Exactly solvable pieces for the spin-3/2 Heisenberg model on a 1/9-depleted square lattice, J = (1, 1/4, 1)

Spins 3/2 sit on an infinite square lattice with 1/9 of its sites removed. Its 2D cell has eight sites (A1 to A4, B1 to B4), and B1(1,0) is B1 shifted by (1,0) cells. Each cell's 14 bonds form three symmetry classes:
class 1, J₁ = 1: A1–B1(1,0), A1–B2, A2–B2(0,1), A2–B3(1,0), A3–B1, A3–B4, A4–B3, A4–B4(0,1) (making octagons)
class 2, J₂ = 1/4: B1–B3, B2–B4 (making dimers)
class 3, J₃ = 1: A1–A2, A1–A3, A2–A4, A3–A4 (making squares)
H = Σ J Sᵢ·Sⱼ counts each bond once, with ħ = 1. Bound the ground-state energy per site, e.

Decimal bounds are rounded outwards (lower ones down, upper ones up). Gaps and percentages come from the printed numbers.

Let cₖ be the mean of ⟨S·S⟩ over class k. The classes have 1, 1/4 and 1/2 bonds per site, so e = c₁ + (1/16)c₂ + (1/2)c₃. An operator inequality on a small piece, averaged over its symmetry copies, constrains c₁, c₂ and c₃ in any state. Minimizing e under such constraints gives a lower bound. A piece's sites are numbered as listed, and a sum of spins shares its letter with its quantum number.

Single bonds allow −15/4 ≤ c₁, c₂, c₃ ≤ 9/4, so e ≥ −375/64, with the optimum c = (−15/4, −15/4, −15/4).

Stars.
(a) On the three-arm star {A1, A2, B2, B1(1,0)}, K = S₂+S₃+S₄ and T = S₁+K give S₁·K = (1/2)T(T+1) − (1/2)K(K+1) − 15/8, with minimum −33/4 at (K, T) = (9/2, 3) (next −27/4 at (7/2, 2), then −21/4 at (5/2, 1)). Its bonds 1–3, 1–4 (class 1) and 1–2 (class 3) give 2c₁ + c₃ ≥ −33/4, which the last optimum's −45/4 violates.
(b) The three-arm star {B1, A3, B3, A1(−1,0)} has the levels of (a). Its bonds 1–2, 1–4 (class 1) and 1–3 (class 2) give 2c₁ + c₂ ≥ −33/4, which the last optimum's −45/4 violates.
(c) On the four-arm star {A1, A2, A3, B2, B1(1,0)}, K = S₂+S₃+S₄+S₅ and T = S₁+K give S₁·K = (1/2)T(T+1) − (1/2)K(K+1) − 15/8, with minimum −21/2 at (K, T) = (6, 9/2) (next −9 at (5, 7/2), then −15/2 at (4, 5/2)). Its bonds 1–4, 1–5 (class 1) and 1–2, 1–3 (class 3) give 2c₁ + 2c₃ ≥ −21/2, which the last optimum's −15 violates.
By (a), (b) and (c), e = (3/8)(2c₁ + c₃) + (1/16)(2c₁ + c₂) + (1/16)(2c₁ + 2c₃) ≥ −99/32 − 33/64 − 21/32 = −273/64, now at c = (−3, −9/4, −9/4).

Complete multipartite pieces.
(d) On the square {A1, A4, A2, A3} (opposite corners first), K = S₁+S₂, L = S₃+S₄ and T = K+L give K·L = (1/2)T(T+1) − (1/2)L(L+1) − (1/2)K(K+1), with minimum −12 at (K, L, T) = (3, 3, 0) (next −11 at (3, 3, 1)). Its four bonds of class 3 give 4c₃ ≥ −12, which the last optimum's −9 satisfies.
They gain nothing, as c = (−3, −9/4, −9/4) still satisfies both inequalities kept for these pieces. The other is 2c₁ + c₂ + c₃ ≥ −12, from equal weights on the square {A1, B4, A3, B2} (opposite corners first).

Trial states give upper bounds.
Put A2, A3, B2 and B3 down and A1, A4, B1 and B4 up, reversing with each step along the first or second axis. Then 8 of 8, 2 of 2 and 4 of 4 bonds are antiparallel, so c = (−9/4, −9/4, −9/4) and e ≤ −225/64 < −3.5156.
On each antiparallel bond of class 1 or 3, with i up and j down, now apply exp(−2iθ SˣᵢSʸⱼ), and write s = sin θ, u = cos θ. These gates commute, and a partner of spin S shortens a site's mean spin by u^(2S). Summing 2S over a site's partners gives m = 12 (A1, A2, A3, A4) and 6 (B1, B2, B3, B4). With g = uᵐ⁻¹, a gated bond's ⟨S·S⟩ is multiplied by gᵢgⱼ + s(gᵢ + gⱼ), and any other's by u^(2S) for each partner that its ends don't share:
  c₁ = −(9/4)u¹⁶ − (9/4)su⁵ − (9/4)su¹¹
  c₂ = −(9/4)u¹²
  c₃ = −(9/4)u²² − (9/2)su¹¹
At s = 0.1, c ≈ (−2.5085, −2.1183, −2.4403) and e ≤ −3.8610.

Each row keeps the pieces above it, except in the last column. Gaps run from the exact fractions above to the −3.8610 of the gated state, relative to its magnitude.
pieces added | inequalities kept for these pieces (the strongest for each left side) | e ≥ | gap | e ≥ from these and single bonds
single bonds | 6 | −5.8594 | 52% | −5.8594
stars | 7 | −4.2657 | 10% | −4.2657
complete multipartite pieces | 2 | −4.2657 | 10% | −5.3438
The last column also rests on:
  for complete multipartite pieces, e = (7/8)c₁ + (7/64)(4c₃) + (1/16)(2c₁ + c₂ + c₃) ≥ −105/32 − 21/16 − 3/4 = −171/32
Of the inequalities kept in all rows together, four aren't printed above, as no bound in the table needs them.

So −4.2657 ≤ e ≤ −3.8610. The gated state leaves slack 0.7927 in (a), 1.1147 in (b) and 0.6024 in (c). Multiplied by 3/8, 1/16 and 1/16, that is 73.5%, 17.2% and 9.3% of the gap of 0.4047. With e ≤ −3.8610, single bonds and the lettered inequalities force c₁ ≤ −2.126; −3.000 ≤ c₃ ≤ −0.128.

Varying J₃ alone also uses:
  2c₁ ≥ −6, from equal weights on the two-arm star {A1, B2, B1(1,0)}
The bound is then a broken line:
J₃ | optimal c | e ≥
0 to 7/4 | (−3, −9/4, −9/4) | −201/64 − (9/8)J₃
7/4 to 2 | (−9/4, −15/4, −3) | −159/64 − (3/2)J₃